The best shape of cluster for the extended Hubbard model on the Lieb lattice at n = 2/3

Spin-½ electrons move on an infinite two-dimensional lattice with sites A, B and C in each cell. Each cell's bonds, with the far end's cell offset in brackets, are A–B, A–C, B–A(1,0), C–A(0,1). Coordination numbers are 4 for A, and 2 for B and C.

  H = Σ_bonds [−t T_ij + V n_i n_j] + Σ_sites U d_i,

with T_ij = Σ_σ (c†_iσ c_jσ + h.c.), n_i = n_i↑ + n_i↓ and d_i = n_i↑ n_i↓. Here t = 1, V = 1 and U = 6. There are n = 2/3 electrons per site, or 2 per cell, and e is the ground-state energy per site.

Which of these clusters of five sites gives the highest lower bound on e? Sites are named by position, so B10 is site B of cell (1,0).
  (a) A00 B00 C00 A01 A10
  (b) A00 B00 C00 A01 B01
  (c) A01 B01 C10 A11 C11
  (d) B01 C10 A11 B11 C11

Bounds are rounded outwards (lower ones down, upper ones up). Gaps come from the printed numbers.

Averaging a ground state over the lattice's symmetries keeps its energy and gives equivalent terms equal means. The equivalent sites are B ~ C. So if a cluster operator h has the same total coefficient, for each type of term, as one cell of H − μ Σ n_i, then 3e − 2μ = ⟨h⟩, which is at least the lowest level λ of h over all sectors of particle number and Sᶻ. Each bound has its own best μ, and a cluster's means refer to a mixture of the lowest states of h with the right density. A cell has four bonds, so with the sites numbered as listed, equal weights are:
cluster | bonds | shape | weight of a bond | of a site (A, B)
(a) | 12 13 25 34 | path | 1 | 1/3, 1
(b) | 12 13 34 45 | path | 1 | 1/2, 2/3
(c) | 12 24 34 45 | tree | 1 | 1/2, 2/3
(d) | 13 23 34 35 | star | 1 | 1, 1/2

Upper bounds come from trial states. Uncorrelated sites, filled at random so as to minimize just the on-site terms, have energy 16/27. A Hartree–Fock state (local spins up to 0.43, hardly any net spin) gives e ≤ −0.3782. Separate strips holding 15/16 of the bonds, in matrix-product states of bond dimension 120, give e ≤ −0.3648. A gap is the distance from a lower bound to −0.3782, relative to the energy 16/27 + 0.3782 ≈ 0.9708 gained over the uncorrelated sites.

Each bound is at its best μ. N lists the particle numbers in one optimal mixture, with uncertified probabilities.
cluster | equal weights | optimized weights | gap | N | seconds
(a) | −0.7765 | −0.7377 | 37% | 3 (0.90), 4 (0.10) | 0.1
(b) | −0.8043 | −0.7399 | 37% | 3 (0.72), 4 (0.28) | 0.1
(c) | −0.7560 | −0.6425 | 27% | 3 (0.73), 4 (0.27) | 0.1
(d) | −0.5304 | −0.5304 | 16% | 2 (0.24), 4 (0.76) | 0.1

Cluster (d) is best either way. Reweighting helps (c) most, by 0.1135.

The weights of (b), at μ = 1.75, round to
  h = −1.37(T_12 + T_45)/2 − 2.63(T_13 + T_34)/2 + 6(d_1 + d_4)/2 + 2.61(d_2 + d_5)/2 + 9.39 d_3 + 0.16(n_1 n_2 + n_4 n_5)/2 + 3.84(n_1 n_3 + n_3 n_4)/2 − 1.75(n_1 + n_4)/2 − 0.29(n_2 + n_5)/2 − 3.21 n_3.
With 0, 1, 2, … electrons the lowest levels are about 0.00, −4.27, −5.35, −5.721, −5.717, −4.89, −3.53, −1.24, 2.28, 9.21, 23.50. The proved minimum gives e ≥ [−5.7207 + 1.75 × 2]/3 ≥ −0.7403. A separate certificate, not shown, has less rounded coefficients, and its own minimum over all particle numbers gives −0.7399.

The weights of (c), at μ = 1.98, round to
  h = −0.58 T_12 − 1.76 T_24 − 1.66(T_34 + T_45)/2 + 0.58 d_1 + 5.42 d_4 + 7.92 d_2 + 4.08(d_3 + d_5)/2 + 0.85 n_1 n_2 + 1.1 n_2 n_4 + 2.05(n_3 n_4 + n_4 n_5)/2 − 0.47 n_1 − 1.51 n_4 − 1.93 n_2 − 2.03(n_3 + n_5)/2.
The levels are about 0.00, −3.78, −5.56, −5.889, −5.885, −5.46, −4.14, −2.50, 1.08, 10.20, 22.12. The proved minimum gives e ≥ [−5.8887 + 1.98 × 2]/3 = −0.6429. A separate certificate with less rounded coefficients gives −0.6425.

For (d) the weights, at μ = 1.485, round to
  h = −4(T_13 + T_23 + T_34 + T_35)/4 + 6 d_3 + 12(d_1 + d_2 + d_4 + d_5)/4 + 4(n_1 n_3 + n_2 n_3 + n_3 n_4 + n_3 n_5)/4 − 1.485 n_3 − 2.97(n_1 + n_2 + n_4 + n_5)/4.
The levels are about 0.00, −3.15, −4.561, −4.47, −4.561, −3.46, −0.86, 1.74, 4.26, 12.12, 25.09. The proved minimum gives e ≥ [−4.5613 + 1.485 × 2]/3 ≥ −0.5305. A separate certificate with less rounded coefficients gives −0.5304.

The gap 0.1522 of (d) splits among the terms of H by the difference of their uncertified means:
term | coefficient per site | mean in the bound | in the best trial state | part of the gap
T_ij | −4/3 | 0.750 | 0.506 | 0.325
d_i on A | 2 | 0.036 | 0.017 | −0.038
d_i on B and C | 4 | 0.014 | 0.007 | −0.028
n_i n_j | 4/3 | 0.256 | 0.176 | −0.107

Two shapes can share H, each adding its own λ. Pairing (d) with (a), (b) or (c) gains nothing at this precision.

Result: −0.5304 ≤ e ≤ −0.3782, a gap of 16%. The lower bound comes from the separate certificate for cluster (d).

With U and V set to zero, the optimized bounds become (a) −1.5814, (b) −1.5756, (c) −1.4919 and (d) −1.3334, so the lead is unchanged.